Which importance score picks the best cubic operators

Example 1: AlN²⁺ at 1.73 Å (singlet), in 6-31G

AlN²⁺, with its nuclei 1.73 Å apart along z. We keep 6 electrons in 16 localized RHF/6-31G orbitals, and freeze 12 core electrons. Filled in Hartree–Fock: 1 = σ(Al–N), 2 = s(N), 3 = px(N). Empty: 4 = py(Al), 5 = px(Al), 6 = sp(Al), 7 = σ*(Al–N), 8 = py(N). Outer (empty, and beyond the valence shells): 9–12 = s, px, py, pz on Al; 13–16 = s, px, py, pz on N.

H is the Hamiltonian in these orbitals, defined by its integrals rounded to doubles, and E₀ is its lowest singlet energy, in this finite basis and not the continuum. Energies are in millihartree, measured from the Hartree–Fock energy, rounded to −295.21066 hartree. Hartree–Fock means the solution that our iterations reach, which need not be the lowest. Bounds are proved, rounding errors included, and other numbers are only computed. The bounds are rounded outwards, and the windows between them come from the printed numbers. A solve can stop short of its optimum, usually by under 0.1 millihartree, so two solves of the same program can differ slightly.

A lower bound L comes from a semidefinite program that writes H − L as a sum of squares, plus terms that vanish at this electron number and spin. The P, Q and G conditions supply the squares O†O in which O is a sum of terms a_p a_q (P), of terms a†_p a†_q (Q), or of terms a†_p a_q and a constant (G). The T2′ condition supplies (C + u)†(C + u) + (C + v)(C + v)†, whose three-body parts cancel. Here C is a sum of cubic terms a†_p a_q a_r, and u and v are sums of single annihilators. We use the doublet part of T2′, in which C has spin ½ and is a sum of terms E_pq a_r, where E_pq = a†_p↑ a_q↑ + a†_p↓ a_q↓. The dual program minimizes the energy over one- and two-electron density matrices that give the vanishing terms a zero mean and no allowed square a negative one. No real state need have these relaxed density matrices. A square's mean is a quadratic form in its coefficients, so each condition says that this form's matrix has no negative eigenvalue. To write it, we normal-order the terms with respect to Hartree–Fock, and count distinct products of spin-orbital operators as orthonormal.

An upper bound comes from a trial state, for which we try two or more choices of orbitals and starting point, suggested by a rough solve with T2′, and keep the most promising. Apart from the bound, we compute the state's second-order perturbation correction, from a random sample of its terms if there are too many to sum.

A selected-CI trial state of about 20,000 determinants in natural orbitals gives E₀ ≤ −143.1, and second-order perturbation theory would lower its energy by less than 0.01. P, Q and G give E₀ ≥ −169.4, so the window between the bounds is 26.3 wide.

The whole T2′ matrix has rows for 16³ = 4096 index triples pqr. It gives E₀ ≥ −144.9, a window of 1.8. We now start from no triples, and add them in batches. In each round every score below proposes the remaining triples that it ranks highest, we solve with each proposal, and we keep the one that gains most. The batches' sizes are drawn at random, first as 2% to 4% of all triples and then as 45% to 90% of those that we have, and rounded to one figure. We stop once we have 97% of the whole matrix's gain, or when the next batch, before rounding, would take us past 70% of its triples. The triples pqr and prq go together, with the larger of their scores. We work out the scores with energies in hartree, and add 10⁻⁷ d_p d_q d_r to break ties. Here d_p is how far the trial state's occupation of p lies from Hartree–Fock's, and Γ_ps,qr = Σ_στ ⟨a†_pσ a†_sτ a_rτ a_qσ⟩ is the two-electron density matrix.
- least change: the least of d_p, d_q and d_r.
- median change: the median of d_p, d_q and d_r.
- product: d_p d_q d_r.
- occupied annihilators: how many of q and r are occupied in Hartree–Fock.
- integrals: the sum of (pq|sr)² over s ≠ r.
- discrepancy: the sum over s of the squared difference between the present relaxed Γ_ps,qr and the trial state's.
- random: a random number.

In order of the orbitals, d = 0.128, 0.072, 1.019, 0.102, 0.019, 0.048, 0.118, 0.892, 0.005, 0.002, 0.008, 0.002, 0.006, 0.006, 0.006, 0.005.

Before trying a change, we find the lowest and the fifth-lowest eigenvalue of the enlarged T2′ matrix at the present relaxed density matrices, in thousandths. A negative eigenvalue is a violation, and any above −0.05 is shown as 0. For each proposal we also give its two highest triples, and its commonest patterns. A pattern such as e†ff says that p is an empty valence orbital and q and r are filled, and o is outer.

Round 1, with a batch of at most 200 triples.
score | highest triples | patterns | lowest eigenvalue | fifth
least change | (3,3,3) (3,8,3) | f†fe 25%, e†fe 24%, e†ee 14% | −11.7 | −3.8
median change | (3,3,3) (3,8,3) | f†fe 14%, e†fe 13% | −5.5 | 0
product | (3,3,3) (3,8,3) | e†fe 23%, f†fe 22%, f†ee 13% | −6.9 | −3.0
occupied annihilators | (3,3,3) (8,3,3) | o†ff 36%, e†ff 22%, f†fe 14% | −9.7 | −1.0
integrals | (8,8,7) (2,7,2) | f†fo 14%, o†eo 13%, f†fe 12% | −2.8 | 0
discrepancy | (8,3,3) (3,8,8) | f†fe 22%, e†fe 18%, f†ee 15% | −15.8 | −6.7
random | (1,16,4) (5,16,12) | o†fo 14%, e†eo 13%, o†fe 12% | 0 | 0
Gains (here and below, from the unrounded bounds), largest first: discrepancy 4.5, occupied annihilators 1.7, least change 1.2, product 0.40, integrals 0.29, median change 0.07, random 0.00.
The best proposal makes 200 triples and gives E₀ ≥ −164.9, a window of 21.8.

Round 2, with a batch of at most 100 triples.
score | highest triples | patterns | lowest eigenvalue | fifth
least change | (1,8,3) (3,8,1) | f†fe 30%, e†fe 26%, e†ee 20% | −3.3 | −1.3
median change | (7,3,3) (6,3,3) | f†fo 16%, e†fe 14%, f†eo 10% | −2.7 | −0.2
product | (7,3,3) (1,8,3) | f†fe 26%, e†fe 26%, e†ee 14% | −2.7 | −0.6
occupied annihilators | (7,3,3) (8,3,1) | o†ff 68%, e†ff 17% | −4.6 | −0.7
integrals | (8,15,8) (2,13,2) | f†fo 22%, o†eo 18%, o†fo 16% | −2.0 | −0.9
discrepancy | (4,8,3) (8,8,4) | o†fe 16%, o†ff 14%, f†fo 12% | −5.0 | −1.3
random | (1,15,6) (16,10,1) | o†eo 12%, o†oo 12%, e†fo 10% | −1.0 | −0.1
Gains, largest first: discrepancy 2.9, integrals 1.8, occupied annihilators 1.7, least change 1.1, median change 1.1, product 0.74, random 0.57.
The best proposal makes 299 triples and gives E₀ ≥ −162.1, a window of 19.0.

Round 3, with a batch of at most 200 triples.
score | highest triples | patterns | lowest eigenvalue | fifth
least change | (1,8,3) (3,8,1) | e†fe 31%, e†ee 27%, f†fe 19% | −7.3 | −1.9
median change | (7,3,3) (6,3,3) | f†fo 19%, f†eo 12%, e†fo 12% | −5.5 | −0.5
product | (7,3,3) (1,8,3) | e†fe 21%, f†fe 16%, e†ee 12% | −6.2 | −1.8
occupied annihilators | (7,3,3) (8,3,1) | e†fe 28%, o†ff 27%, f†fe 16% | −7.5 | −1.3
integrals | (8,15,8) (2,13,2) | f†fo 19%, o†eo 19%, o†fo 14% | −3.2 | −2.0
discrepancy | (5,8,8) (14,3,3) | f†eo 21%, e†fe 17%, o†ff 12% | −9.2 | −3.5
random | (10,13,7) (14,16,1) | o†oo 16%, o†fo 15%, e†oo 13% | −1.8 | −0.2
Gains, largest first: discrepancy 8.4, integrals 5.8, occupied annihilators 5.2, product 3.6, median change 2.8, least change 2.4, random 1.6.
The best proposal makes 499 triples and gives E₀ ≥ −153.7, a window of 10.6.

Round 4, with a batch of at most 200 triples.
score | highest triples | patterns | lowest eigenvalue | fifth
least change | (1,8,3) (3,8,1) | e†ee 32%, e†fe 29%, f†ee 17% | −2.4 | −0.2
median change | (6,3,3) (3,13,3) | f†fo 25%, f†eo 13%, e†fo 13% | −2.1 | −0.3
product | (1,8,3) (3,8,1) | e†fe 16%, f†fe 14%, e†ee 14% | −2.4 | −0.3
occupied annihilators | (8,3,1) (8,3,2) | e†fe 19%, f†fo 17%, e†fo 17% | −2.5 | −0.2
integrals | (8,15,8) (2,13,2) | o†fo 21%, f†fo 20%, o†eo 20% | −2.0 | −0.8
discrepancy | (16,8,1) (1,16,15) | f†eo 15%, o†fe 15%, f†oo 11% | −3.7 | −1.2
random | (10,7,3) (6,16,5) | o†oo 18%, o†fo 14%, o†eo 13% | −0.9 | −0.3
Gains, largest first: discrepancy 3.7, integrals 2.9, median change 2.0, least change 1.5, occupied annihilators 1.5, product 1.4, random 1.3.
The best proposal makes 698 triples and gives E₀ ≥ −150.0, a window of 6.9.

Round 5, with a batch of at most 400 triples.
score | highest triples | patterns | lowest eigenvalue | fifth
least change | (1,8,3) (3,8,1) | e†ee 19%, e†fe 14%, e†eo 12% | −1.0 | −0.6
median change | (6,3,3) (3,13,3) | e†fo 15%, e†eo 15%, o†fe 12% | −1.4 | −0.7
product | (1,8,3) (3,8,1) | f†fo 14%, e†fo 14%, f†eo 13% | −1.3 | −0.6
occupied annihilators | (8,3,1) (8,3,2) | e†fo 28%, o†fe 22%, f†fo 20% | −1.3 | −0.4
integrals | (2,13,2) (2,14,2) | o†eo 19%, e†eo 15%, o†oo 13% | −2.1 | −0.8
discrepancy | (9,3,2) (10,2,2) | o†fe 14%, f†eo 12%, e†eo 12% | −1.9 | −1.1
random | (1,15,14) (16,11,7) | o†oo 15%, o†eo 15%, e†eo 14% | −0.8 | −0.2
Gains, largest first: integrals 3.1, discrepancy 2.8, median change 1.8, occupied annihilators 1.7, product 1.6, least change 1.2, random 1.0.
The best proposal makes 1097 triples and gives E₀ ≥ −146.9, a window of 3.8.

Round 6, with a batch of at most 1000 triples.
score | highest triples | patterns | lowest eigenvalue | fifth
least change | (1,8,3) (3,8,1) | e†eo 15%, o†eo 12% | −0.9 | −0.2
median change | (6,3,3) (13,3,3) | e†eo 21%, e†fo 16%, o†fe 15% | −1.1 | −0.4
product | (1,8,3) (3,8,1) | e†eo 17%, e†fo 13%, o†fe 12% | −1.0 | −0.3
occupied annihilators | (8,3,1) (8,3,2) | o†fo 33%, e†fo 18%, o†fe 17% | −0.9 | −0.4
integrals | (14,16,5) (13,8,8) | o†eo 18%, o†oo 15%, o†fo 11% | −1.0 | −0.5
discrepancy | (9,3,2) (3,9,5) | e†eo 13%, o†fe 12%, e†fo 11% | −1.3 | −0.5
random | (3,13,11) (1,16,5) | o†eo 21%, o†oo 14%, o†fo 10% | −0.6 | −0.2
Gains, largest first: discrepancy 1.8, median change 1.6, product 1.5, integrals 1.5, occupied annihilators 1.3, least change 1.1, random 1.0.
The best proposal makes 2097 triples and gives E₀ ≥ −145.1, a window of 2.0.

So 51% of the triples gain 24.3 of the possible 24.5, or 99%.

Example 2: hydrazine with its N2–H6 bond stretched to 1.15 Å, in 6-31G

The definitions and methods carry over from above, with every symbol now referring to this example.

Hydrazine (H₄N₂, SMILES NN, with its heavy atoms numbered from the left), with its N2–H6 bond stretched from 1.02 to 1.15 Å. Its nuclei are fixed at these points, in Å:
N1 −0.034 0.11 −0.711
N2 −0.121 −0.038 0.704
H3 0.928 0.083 −1.057
H4 −0.546 −0.658 −1.135
H5 0.071 0.867 1.122
H6 0.633 −0.797 1.124
We keep 14 electrons in 24 localized RHF/6-31G orbitals, and freeze 4 core electrons. Filled in Hartree–Fock: 1 = sp(N1), 2 = σ(N1–N2), 3 = σ(N1–H3), 4 = σ(N1–H4), 5 = sp(N2), 6 = σ(N2–H5), 7 = σ(N2–H6). Empty: 8 = σ*(N1–N2), 9 = σ*(N1–H3), 10 = σ*(N1–H4), 11 = σ*(N2–H5), 12 = σ*(N2–H6). Outer (empty, and beyond the valence shells): 13–16 = s, px, py, pz on N1; 17–20 = s, px, py, pz on N2; 21 = s on H3; 22 = s on H4; 23 = s on H5; 24 = s on H6.

Energies are in millihartree, measured from the Hartree–Fock energy, rounded to −111.10447 hartree.

A selected-CI trial state of about 500,000 determinants in localized orbitals gives E₀ ≤ −250.4, and second-order perturbation theory would lower its energy by 2.2. P, Q and G give E₀ ≥ −318.4, so the window between the bounds is 68.0 wide.

The whole T2′ matrix has rows for 24³ = 13824 index triples pqr. It gives E₀ ≥ −254.4, a window of 4.0. We now start from no triples, and add them in batches.
- exchange: the exchange integral (pq|qp) times d_r.
- amplitudes: the sum over s of the squared first-order amplitude (pq|sr)/(|f_p − f_q| + |f_s − f_r|), with f the diagonal of the spin-averaged Fock matrix, when q and r are occupied and p and s empty or the reverse.
- relaxed Γ: the sum of Γ_ps,qr² over s in the present relaxed density matrices, for p and s different from q and r.
- eigenvectors: the squared coefficient of the triple in the ten lowest eigenvectors of the whole T2′ matrix at the present relaxed density matrices, each weighted by the size of its eigenvalue, and averaged over pqr and prq.

In order of the orbitals, d = 0.024, 0.039, 0.028, 0.027, 0.024, 0.027, 0.038, 0.038, 0.025, 0.024, 0.024, 0.037, 0.004, 0.006, 0.012, 0.004, 0.004, 0.013, 0.005, 0.004, 0.002, 0.002, 0.002, 0.002.

Round 1, with a batch of at most 300 triples.
score | highest triples | patterns | lowest eigenvalue | fifth
least change | (2,2,2) (2,7,2) | f†ff 35%, f†fe 28%, e†ff 14% | −3.8 | −2.3
exchange | (6,6,2) (4,4,2) | f†ff 30%, f†fe 22%, e†fe 18% | −3.9 | −1.6
amplitudes | (12,7,7) (7,12,12) | f†eo 29%, o†ff 27%, e†ff 18% | −4.0 | −0.9
relaxed Γ | (7,12,12) (12,7,7) | e†ff 32%, f†ee 25%, f†eo 21% | −10.8 | −6.1
discrepancy | (5,5,1) (1,5,1) | e†ff 37%, f†ee 22%, f†ff 21% | −9.3 | −4.7
eigenvectors | (8,8,2) (8,12,8) | f†ff 35%, f†fe 28%, e†fe 23% | −5.1 | −3.4
Gains (here and below, from the unrounded bounds), largest first: relaxed Γ 5.6, discrepancy 3.1, eigenvectors 1.6, amplitudes 0.97, exchange 0.68, least change 0.26.
The best proposal makes 299 triples and gives E₀ ≥ −312.8, a window of 62.4.

Round 2, with a batch of at most 200 triples.
score | highest triples | patterns | lowest eigenvalue | fifth
least change | (2,2,2) (2,7,2) | f†ff 35%, f†fe 32%, e†fe 16% | −6.1 | −3.4
exchange | (6,6,2) (4,4,2) | f†ff 39%, f†fe 18%, e†fe 15% | −7.0 | −4.3
amplitudes | (4,22,10) (6,23,11) | f†eo 33%, f†oo 30%, o†ff 26% | −5.5 | −3.0
relaxed Γ | (9,5,3) (12,1,1) | o†ff 28%, e†ff 22%, f†eo 21% | −5.2 | −2.8
discrepancy | (5,5,1) (1,5,1) | f†ff 36%, e†ff 27%, f†fe 26% | −5.5 | −4.4
eigenvectors | (1,7,1) (1,6,1) | f†ff 50%, f†fe 22%, e†fe 14% | −7.6 | −5.5
Gains, largest first: eigenvectors 8.4, amplitudes 7.6, relaxed Γ 7.6, exchange 7.2, discrepancy 6.9, least change 4.8.
The best proposal makes 499 triples and gives E₀ ≥ −304.3, a window of 53.9.

Round 3, with a batch of at most 400 triples.
score | highest triples | patterns | lowest eigenvalue | fifth
least change | (7,2,2) (2,7,7) | f†fe 35%, f†ff 25%, e†fe 19% | −3.7 | −2.3
exchange | (4,7,4) (6,8,6) | o†fo 41%, o†eo 28%, f†fe 12% | −2.8 | −2.1
amplitudes | (4,22,10) (6,23,11) | f†eo 32%, f†oo 27%, o†ff 26% | −6.4 | −3.9
relaxed Γ | (9,6,5) (8,4,4) | f†eo 31%, o†ff 27%, e†ff 20% | −6.3 | −4.0
discrepancy | (9,6,5) (12,6,1) | o†ff 26%, e†ff 23%, f†eo 22% | −5.1 | −3.2
eigenvectors | (6,11,6) (6,6,3) | f†fe 37%, f†ff 26%, e†fe 24% | −4.4 | −3.5
Gains, largest first: relaxed Γ 16.2, amplitudes 16.1, discrepancy 9.8, eigenvectors 5.5, exchange 5.2, least change 4.1.
The best proposal makes 898 triples and gives E₀ ≥ −288.2, a window of 37.8.

Round 4, with a batch of at most 400 triples.
score | highest triples | patterns | lowest eigenvalue | fifth
least change | (7,2,2) (2,7,7) | f†fe 37%, f†ff 28%, e†fe 20% | −3.3 | −2.0
exchange | (4,7,4) (6,8,6) | o†fo 41%, o†eo 28%, f†fe 12% | −3.0 | −1.9
amplitudes | (5,17,11) (1,13,9) | f†eo 40%, f†oo 30%, o†ff 21% | −2.8 | −1.6
relaxed Γ | (18,6,6) (15,3,3) | o†ff 31%, f†eo 17%, f†oo 16% | −2.8 | −2.0
discrepancy | (4,12,4) (3,12,3) | o†ff 40%, f†fe 14%, e†ff 14% | −3.2 | −1.8
eigenvectors | (6,11,6) (6,6,3) | f†fe 38%, f†ff 25%, e†fe 22% | −4.9 | −3.5
Gains, largest first: relaxed Γ 8.8, amplitudes 7.3, discrepancy 6.7, eigenvectors 5.9, exchange 4.4, least change 3.4.
The best proposal makes 1297 triples and gives E₀ ≥ −279.4, a window of 29.0.

Round 5, with a batch of at most 700 triples.
score | highest triples | patterns | lowest eigenvalue | fifth
least change | (7,2,2) (2,7,7) | f†fe 38%, f†ff 35%, e†fe 19% | −4.5 | −2.7
exchange | (4,7,4) (6,8,6) | o†fo 24%, o†eo 17%, f†fo 13% | −3.1 | −2.0
amplitudes | (3,15,13) (6,17,17) | f†eo 44%, f†oo 27%, o†ff 21% | −1.6 | −1.1
relaxed Γ | (16,7,3) (20,7,3) | f†eo 33%, o†ff 30%, f†oo 26% | −1.8 | −1.3
discrepancy | (4,12,4) (3,12,3) | o†ff 34%, f†oo 24%, f†fe 12% | −3.3 | −1.8
eigenvectors | (6,6,3) (6,6,4) | f†fe 27%, f†ff 24%, e†fe 15% | −5.1 | −3.9
Gains, largest first: eigenvectors 7.3, exchange 6.0, relaxed Γ 5.2, discrepancy 5.2, amplitudes 5.1, least change 4.6.
The best proposal makes 1997 triples and gives E₀ ≥ −272.1, a window of 21.7.

Round 6, with a batch of at most 2000 triples.
score | highest triples | patterns | lowest eigenvalue | fifth
least change | (7,2,2) (12,8,8) | f†fo 15%, f†fe 11%, o†fe 10% | −1.9 | −1.6
exchange | (6,12,6) (4,12,4) | f†fo 16%, o†fo 16%, o†fe 13% | −2.2 | −1.7
amplitudes | (3,15,13) (6,17,17) | f†oo 44%, f†eo 29%, o†ff 15% | −2.4 | −1.9
relaxed Γ | (16,7,3) (20,7,3) | f†oo 37%, f†eo 27%, o†ff 15% | −2.5 | −2.0
discrepancy | (16,7,3) (4,12,4) | f†oo 38%, f†eo 25%, o†ff 15% | −2.4 | −1.8
eigenvectors | (20,12,8) (18,18,3) | o†fo 27%, e†fo 13% | −2.6 | −2.3
Gains, largest first: eigenvectors 10.5, exchange 10.3, relaxed Γ 8.8, discrepancy 8.0, amplitudes 6.9, least change 5.3.
The best proposal makes 3997 triples and gives E₀ ≥ −261.6, a window of 11.2.

Round 7, with a batch of at most 4000 triples.
score | highest triples | patterns | lowest eigenvalue | fifth
least change | (7,3,2) (3,7,7) | f†fo 16% | −1.1 | −0.9
exchange | (5,10,5) (7,10,7) | o†fo 17%, o†eo 16%, f†fo 12% | −1.1 | −0.9
amplitudes | (3,15,13) (6,17,17) | f†oo 22%, f†fo 16%, f†eo 15% | −1.6 | −1.1
relaxed Γ | (16,7,3) (7,20,18) | f†oo 22%, f†fo 16%, f†eo 15% | −1.6 | −1.1
discrepancy | (16,7,3) (20,7,3) | f†oo 22%, f†fo 15%, f†eo 15% | −1.6 | −1.2
eigenvectors | (10,22,5) (22,10,8) | o†fo 29%, o†eo 20%, e†fo 13% | −1.0 | −0.9
Gains, largest first: relaxed Γ 6.5, discrepancy 6.3, amplitudes 6.2, exchange 4.9, least change 4.3, eigenvectors 3.7.
The best proposal makes 7996 triples and gives E₀ ≥ −255.2, a window of 4.8.

So 58% of the triples gain 63.2 of the possible 64.0, or 99%.

Example 3: trans-difluorodiazene with its F1–N2–N3–F4 dihedral at 115°, in 6-31G

The definitions and methods carry over from above, with every symbol now referring to this example.

trans-difluorodiazene (F₂N₂, SMILES F/N=N/F, with its heavy atoms numbered from the left), turned about its N2–N3 bond so that the dihedral F1–N2–N3–F4 is 115° (from 180°). Its nuclei are fixed at these points, in Å:
F1 −0.035 1.517 0.3
N2 −0.446 0.424 −0.385
N3 0.446 −0.424 −0.385
F4 0.035 −1.517 0.3
We keep 24 electrons in 32 localized RHF/6-31G orbitals, and freeze 8 core electrons. Filled in Hartree–Fock: 1 = s(F1), 2 = p(F1), 3 = p′(F1), 4 = σ(F1–N2), 5 = sp(N2), 6 = σ(N2–N3), 7 = π(N2–N3), 8 = sp(N3), 9 = σ(N3–F4), 10 = s(F4), 11 = p(F4), 12 = p′(F4). Empty: 13 = σ*(F1–N2), 14 = σ*(N2–N3), 15 = π*(N2–N3), 16 = σ*(N3–F4). Outer (empty, and beyond the valence shells): 17–20 = s, px, py, pz on F1; 21–24 = s, px, py, pz on N2; 25–28 = s, px, py, pz on N3; 29–32 = s, px, py, pz on F4.

Energies are in millihartree, measured from the Hartree–Fock energy, rounded to −307.35335 hartree.

A selected-CI trial state of about 2 million determinants in localized orbitals gives E₀ ≤ −505.1, and second-order perturbation theory would lower its energy by 10.3. P, Q and G give E₀ ≥ −663.7, so the window between the bounds is 158.6 wide.

The whole T2′ matrix has rows for 32³ = 32768 index triples pqr. It gives E₀ ≥ −524.5, a window of 19.4. We now start from no triples, and add them in batches.
- occupied indices: how many of p, q and r are occupied in Hartree–Fock.
- exchange: the exchange integral (pq|qp) times d_r.
- integrals: the sum of (pq|sr)² over s ≠ r.
- amplitudes: the sum over s of the squared first-order amplitude (pq|sr)/(|f_p − f_q| + |f_s − f_r|), with f the diagonal of the spin-averaged Fock matrix, when q and r are occupied and p and s empty or the reverse.
- eigenvectors: the squared coefficient of the triple in the ten lowest eigenvectors of the whole T2′ matrix at the present relaxed density matrices, each weighted by the size of its eigenvalue, and averaged over pqr and prq.

In order of the orbitals, d = 0.013, 0.020, 0.021, 0.052, 0.028, 0.025, 0.145, 0.028, 0.052, 0.013, 0.020, 0.021, 0.060, 0.031, 0.162, 0.060, 0.007, 0.012, 0.009, 0.010, 0.007, 0.008, 0.003, 0.005, 0.007, 0.008, 0.003, 0.005, 0.007, 0.012, 0.009, 0.010.

Round 1, with a batch of at most 1000 triples.
score | highest triples | patterns | lowest eigenvalue | fifth
occupied indices | (7,7,7) (4,7,7) | f†ff 100% | −5.4 | −1.3
exchange | (10,15,10) (1,15,1) | o†fo 27%, f†ff 24%, o†eo 16% | −8.9 | −4.2
integrals | (1,13,1) (10,16,10) | f†fo 17%, o†fo 15%, f†ff 11% | −7.8 | −3.9
amplitudes | (15,7,7) (7,15,15) | o†ff 24%, f†eo 22%, e†ff 21% | −12.7 | −7.0
discrepancy | (10,15,10) (1,15,1) | f†ff 64%, e†fe 22% | −12.5 | −6.7
eigenvectors | (7,15,15) (15,7,7) | f†fe 30%, f†ff 28%, e†fe 17% | −24.4 | −14.8
Gains (here and below, from the unrounded bounds), largest first: eigenvectors 12.8, amplitudes 11.0, integrals 7.5, exchange 3.1, discrepancy 3.0, occupied indices 0.22.
The best proposal makes 1000 triples and gives E₀ ≥ −650.8, a window of 145.7.

Round 2, with a batch of at most 500 triples.
score | highest triples | patterns | lowest eigenvalue | fifth
occupied indices | (6,7,7) (12,7,7) | f†ff 100% | −3.3 | −2.4
exchange | (10,15,10) (1,15,1) | o†fo 44%, o†eo 22%, f†ff 16% | −4.7 | −3.3
integrals | (1,13,1) (10,16,10) | f†fo 23%, o†fo 18%, o†oo 11% | −5.2 | −3.6
amplitudes | (18,3,3) (30,12,12) | o†ff 31%, f†eo 28%, f†oo 26% | −9.2 | −6.8
discrepancy | (10,15,10) (1,15,1) | f†ff 69%, e†fe 15%, e†ff 11% | −4.4 | −2.7
eigenvectors | (11,11,2) (2,11,2) | f†ff 35%, f†fe 27% | −6.5 | −5.5
Gains, largest first: amplitudes 21.5, integrals 9.8, eigenvectors 7.5, exchange 7.0, discrepancy 3.0, occupied indices 2.1.
The best proposal makes 1499 triples and gives E₀ ≥ −629.3, a window of 124.2.

Round 3, with a batch of at most 700 triples.
score | highest triples | patterns | lowest eigenvalue | fifth
occupied indices | (6,7,7) (12,7,7) | f†ff 100% | −3.0 | −2.2
exchange | (10,15,10) (1,15,1) | o†fo 41%, o†eo 17%, f†ff 16% | −4.8 | −2.9
integrals | (1,13,1) (10,16,10) | f†fo 27%, o†fo 23%, o†oo 13% | −3.7 | −2.8
amplitudes | (30,11,10) (18,2,1) | f†eo 31%, e†ff 23%, o†ff 23% | −8.8 | −5.4
discrepancy | (10,15,10) (1,15,1) | f†ff 63%, e†ff 20%, e†fe 11% | −6.2 | −4.0
eigenvectors | (14,13,13) (14,16,16) | f†ff 36%, f†fe 25% | −6.8 | −5.3
Gains, largest first: amplitudes 23.2, integrals 17.5, eigenvectors 13.7, exchange 12.2, discrepancy 11.1, occupied indices 4.5.
The best proposal makes 2199 triples and gives E₀ ≥ −606.2, a window of 101.1.

Round 4, with a batch of at most 2000 triples.
score | highest triples | patterns | lowest eigenvalue | fifth
occupied indices | (6,7,7) (12,7,7) | f†ff 72%, f†fe 16% | −6.2 | −4.5
exchange | (10,15,10) (1,15,1) | o†fo 24%, f†fo 20%, o†eo 11% | −6.5 | −4.9
integrals | (1,13,1) (10,16,10) | f†fo 23%, o†fo 22%, o†oo 15% | −6.1 | −5.0
amplitudes | (1,20,15) (10,32,15) | o†ff 33%, f†eo 29%, f†oo 25% | −4.7 | −3.8
discrepancy | (10,15,10) (1,15,1) | f†ff 40%, f†fe 15%, e†ff 12% | −7.7 | −5.9
eigenvectors | (2,11,2) (11,11,2) | f†ff 30%, f†fe 20% | −8.8 | −7.2
Gains, largest first: integrals 36.2, exchange 26.9, eigenvectors 26.7, discrepancy 22.4, amplitudes 17.8, occupied indices 13.1.
The best proposal makes 4198 triples and gives E₀ ≥ −569.9, a window of 64.8.

Round 5, with a batch of at most 3000 triples.
score | highest triples | patterns | lowest eigenvalue | fifth
occupied indices | (12,7,7) (3,7,7) | f†ff 45%, f†fe 21%, f†fo 18% | −5.2 | −4.0
exchange | (1,15,2) (2,15,1) | o†fo 17%, f†fo 14% | −4.4 | −3.3
integrals | (26,25,16) (21,22,13) | o†oo 19%, o†fo 15%, f†fo 12% | −4.3 | −3.1
amplitudes | (1,20,15) (10,32,15) | o†ff 34%, f†oo 29%, f†eo 27% | −4.0 | −3.1
discrepancy | (13,15,1) (16,15,10) | o†ff 26%, f†ff 25%, f†eo 18% | −5.8 | −4.7
eigenvectors | (2,11,2) (11,11,2) | f†ff 30%, f†fe 20%, e†fo 14% | −6.3 | −4.7
Gains, largest first: discrepancy 22.8, amplitudes 22.5, exchange 16.7, integrals 15.3, occupied indices 13.5, eigenvectors 13.3.
The best proposal makes 7198 triples and gives E₀ ≥ −547.1, a window of 42.0.

Round 6, with a batch of at most 6000 triples.
score | highest triples | patterns | lowest eigenvalue | fifth
occupied indices | (1,7,7) (10,7,7) | f†fo 63%, o†ff 18% | −2.1 | −1.3
exchange | (1,15,2) (10,15,11) | o†fo 21%, f†fo 17%, o†fe 10% | −3.2 | −2.6
integrals | (26,25,16) (21,22,13) | o†fo 19%, o†oo 18%, f†fo 13% | −3.5 | −2.7
amplitudes | (2,20,14) (11,32,14) | f†oo 44%, o†ff 20%, f†eo 11% | −3.2 | −2.2
discrepancy | (21,7,1) (25,10,7) | f†oo 32%, o†ff 19%, f†fo 14% | −3.2 | −2.4
eigenvectors | (14,16,9) (14,13,4) | o†fo 26%, o†eo 18%, e†fo 17% | −3.9 | −3.3
Gains, largest first: integrals 15.1, exchange 14.3, discrepancy 13.8, amplitudes 12.6, eigenvectors 12.1, occupied indices 8.1.
The best proposal makes 13198 triples and gives E₀ ≥ −532.0, a window of 26.9.

Round 7, with a batch of at most 6000 triples.
score | highest triples | patterns | lowest eigenvalue | fifth
occupied indices | (1,7,7) (10,7,7) | f†fo 56%, o†ff 19% | −1.0 | −0.8
exchange | (1,17,7) (17,7,1) | o†fo 21%, f†fo 19% | −0.9 | −0.7
integrals | (24,22,17) (28,29,26) | o†fo 20%, f†fo 17%, o†oo 13% | −0.9 | −0.8
amplitudes | (12,22,15) (3,26,15) | f†oo 39%, o†ff 19% | −1.1 | −0.8
discrepancy | (19,9,7) (31,7,4) | f†oo 36%, o†ff 19%, f†fo 16% | −1.1 | −0.8
eigenvectors | (7,16,10) (7,13,1) | o†fo 37%, o†eo 16%, f†fo 14% | −1.1 | −0.9
Gains, largest first: amplitudes 5.7, discrepancy 5.6, integrals 5.1, occupied indices 4.9, exchange 4.3, eigenvectors 2.4.
The best proposal makes 19198 triples and gives E₀ ≥ −526.3, a window of 21.2.

So 59% of the triples gain 137.4 of the possible 139.2, or 99%.